Cutting 1,6-diphenylhexatriene into fragments: lower bounds in the Hubbard model

The molecule is C₁₈H₁₆, with the SMILES C(=CC=Cc1ccccc1)C=Cc1ccccc1. Its 18 carbons, numbered in that order, have one π orbital each, and the 19 bonds are 1–2–…–10, 11–12–…–18, 1–11, 5–10 and 13–18. The Hamiltonian is H = −t Σ hᵢⱼ + U Σ nᵢ↑nᵢ↓, where hᵢⱼ = Σσ (c†ᵢσ cⱼσ + h.c.) hops along a bond. Here t = 1 and U = 6, so energies are in units of t.

We bound E₀, the lowest energy of this finite lattice model with 18 π electrons, using interacting pieces of at most six atoms.

Bounds are rounded outwards (lower ones down, upper ones up). Gaps and percentages come from the printed numbers.

From above, the best determinant found, which breaks spin symmetry with |n↑ − n↓| up to 0.89, gives −6.137 and a matrix-product state of bond dimension 200 gives E₀ ≤ −8.014, with a hopping energy of −14.8. For a lower bound, put xᵢ = nᵢ − 1 and qᵢ = xᵢ²/2. Since Σxᵢ = 0, the on-site terms equal 6Σqᵢ. If H is cut into pieces, E₀ is at least the sum of their lowest eigenvalues, each taken over all electron numbers N and spins S (Anderson's bound).

Start with the connected triples. Each term is shared equally among those of the 22 pieces that contain it. Like pieces share a row.

piece | how many | N, S | energy ≥
−(1/2)(h₁₂ + h₂₃) + 2(q₁ + q₂ + q₃) | 4 | 3, 1/2 | −0.6181
−(1/2)(h₁,₁₁ + h₁₁,₁₂) + 2(q₁ + q₁₁) + (3/2)q₁₂ | 6 | 3, 1/2 | −0.6500
−(1/2)h₃₄ − (1/3)h₄₅ + 2q₃ + (3/2)q₄ + q₅ | 6 | 3, 1/2 | −0.5657
−(1/3)(h₄₅ + h₅₆) + (3/2)(q₄ + q₆) + q₅ | 6 | 3, 1/2 | −0.4270

So E₀ ≥ −4×0.6181 − 6×0.6500 − 6×0.5657 − 6×0.4270 = −12.3286. The pieces' ground states disagree: ⟨h₄₅⟩ is 0.83 in {3, 4, 5} but 1.07 in {4, 5, 10} (the symmetry-averaged trial state has 0.55), and ⟨q₅⟩ is 0.047 in {3, 4, 5} but 0.106 in {5, 6, 10} (the trial state has 0.078). Moving a little of a term to the piece where it contributes the higher energy raises the sum.

The next table tunes the shares, then adds a free-electron piece that spans the whole graph (its minimum is −Σ|one-electron levels|), and then lets overlapping pieces trade terms Sᵢ·Sⱼ, xᵢxⱼ and longer hops that cancel in the sum. A linking piece is a bond that those rings miss, with its neighbours if that makes at most six.

pieces | how many | atoms in each | equal | tuned | free piece | trades | gap/hopping energy | seconds
bonds | 19 | 2 | −19.66 | −19.62 | −17.42 | −17.42 | 64% | 1.2
stars (an atom and its neighbours) | 18 | 3–4 | −11.84 | −10.02 | −10.02 | −9.84 | 12% | 2.7
connected triples | 22 | 3 | −12.33 | −10.65 | −10.65 | −10.64 | 18% | 2.5
hexagons with linking pieces | 9 | 4–6 | −10.10 | −8.77 | −8.77 | −8.64 | 4.2% | 10
connected sets of four | 27 | 4 | −11.94 | −9.35 | −9.35 | −9.12 | 7.5% | 8.8
bonds with all their neighbours | 19 | 4–5 | −11.37 | −9.19 | −9.19 | −9.00 | 6.7% | 5.3

For the hexagons with linking pieces, the three steps remove 64%, 0% and 6% of the equal shares' gap.

Here is a whole certificate on the hexagons with linking pieces, with the shares from the column “tuned” rounded. Two pieces are left with no terms. Copies are images under the symmetries of H. A piece's slack is its mean in the symmetry-averaged trial state less its bound.

piece | copies | N, S | energy ≥ | slack
−0.3h₁₂ − 0.8h₂₃ − 0.6h₃₄ − 0.2q₁ + 4.3q₂ + 5.7q₃ + 0.9q₄ | 2 | 4, 0 | −0.807 | 0.098
−0.4h₁₂ − 0.2(h₁,₁₁ + h₂₃) + 1.9(q₁ + q₂) + 0.1(q₃ + q₁₁) | 1 | 4, 0 | −0.461 | 0.079
−0.4h₃₄ − h₄₅ − 0.6(h₅₆ + h₅,₁₀) + 0.2q₃ + 5.1q₄ + 6.5q₅ + 0.7(q₆ + q₁₀) | 2 | 5, 1/2 | −1.158 | 0.194
−0.4(h₅₆ + h₅,₁₀) − (h₆₇ + h₇₈ + h₈₉ + h₉,₁₀) − 0.5q₅ + 5.3(q₆ + q₁₀) + 6(q₇ + q₈ + q₉) | 2 | 6, 0 | −2.199 | 0.056

So E₀ ≥ −2×0.807 − 0.461 − 2×1.158 − 2×2.199 = −8.789. The slacks of all copies add up to 0.775, which is this certificate's gap, and 50% of that lies in the piece on {3, 4, 5, 6, 10} and its image. The best entry in the table of all the cuts gives −8.64 ≤ E₀ ≤ −8.014.